7 repelling beads joined by 8 springs

Classical beads a to g move in three dimensions. Each of the springs ab, ad, bc, bd, cd, ce, cf, fg has the energy r²/2, and each of the 21 pairs of beads adds 1/r², r being their distance. Springs can cross. Enclose the lowest energy E₀.

Bounds are rounded outwards (lower ones down, upper ones up), the best c down, and energies in other dimensions up. Gaps come from the printed bounds.

For any w > 0, 1/r² ≥ m(w) − wr²/2 with m = √(2w), and equality at w = 2/r⁴. Giving each pair a weight w leaves Σ m(w) plus a quadratic form in the positions, with the matrix Ω = L − L(w), where L is the springs' graph Laplacian and L(w) that of the weights. So Ω ⪰ 0 proves E₀ ≥ Σ m(w).

Equal weights. The degrees are 2, 3, 4, 3, 1, 2, 1, and det(λ − L) = λ(λ − 4)(λ⁵ − 12λ⁴ + 50λ³ − 88λ² + 62λ − 14). Its lowest nonzero root, 0.43305, must cover the eigenvalue 7w of L(w), so w = 0.06186 (rounded down) and E₀ ≥ 7.38.

Paths. There are 8, 7, 5, 1 pairs at graph distances D = 1, 2, 3, 4. Try w = c/D⁴. By Cauchy–Schwarz a pair's r² is at most D times the sum of r² along a shortest path, so it loads each spring there by c/D³, shared equally among such paths. The loads, divided by c, are
cf: 1 + 4/8 + 4/27 + 1/64 = 1.6638
ce: 1 + 3/8 + 2/27 = 1.4491
bc cd: 1 + (5/2)/8 + 2/27 + (1/2)/64 = 1.3944
fg: 1 + 1/8 + 3/27 + 1/64 = 1.2517
ab ad: 1 + (1/2)/8 + 1/27 + (1/2)/64 = 1.1073
bd: 1
Loads up to 1 keep Ω ⪰ 0, so c ≈ 0.6010. The unrounded c gives m ≈ 1.0964, 0.2741, 0.1218, 0.0685 and E₀ ≥ 11.36. Testing Ω directly allows c = 0.7078, for 12.33.

Free weights. E is convex in the Gram matrix of the beads, so its minimum in 6 dimensions is easy to find, and its unrounded distances give the best w, here rounded down.
pairs | D | r | w | m
ab ad | 1 | 1.232 | 0.868 | 1.3176
bc cd | 1 | 1.329 | 0.64 | 1.1314
bd | 1 | 1.141 | 1.17 | 1.5297
ce | 1 | 1.343 | 0.614 | 1.1082
cf | 1 | 1.411 | 0.503 | 1.0030
fg | 1 | 1.259 | 0.795 | 1.2610
ac | 2 | 2.292 | 0.0724 | 0.3805
be de | 2 | 2.312 | 0.0699 | 0.3739
bf df | 2 | 2.470 | 0.0537 | 0.3277
cg | 2 | 2.670 | 0.0393 | 0.2804
ef | 2 | 2.153 | 0.093 | 0.4313
ae | 3 | 3.226 | 0.0184 | 0.1918
af | 3 | 3.429 | 0.0144 | 0.1697
bg dg | 3 | 3.657 | 0.0111 | 0.1490
eg | 3 | 3.234 | 0.0182 | 0.1908
ag | 4 | 4.583 | 0.00453 | 0.0952
Ω has the diagonal 0.154, 0.187, 1.491, 0.187, 0.117, 0.487, 0.121, and exact elimination finds only the positive pivots 0.154, 0.07, 0.263, 0.01, 0.002, 0.005. So E₀ ≥ 13.240. Weights of 14 digits (<0.01 s) give 13.252888, and with the best of 150 descents in 3D,
13.252888 ≤ E₀ ≤ 13.252889.

Relative to the upper bound, the gap is 44% with equal weights, 14% with paths, 7.0% with the best c and under 0.0001% with free weights. The relaxed optimum spans 3 dimensions (numerically), with Σx² = 14.7, 3.71, 0.651 along its principal axes. The best energies found in 1D (16.0730) and in 2D (13.2887) obey the same bound.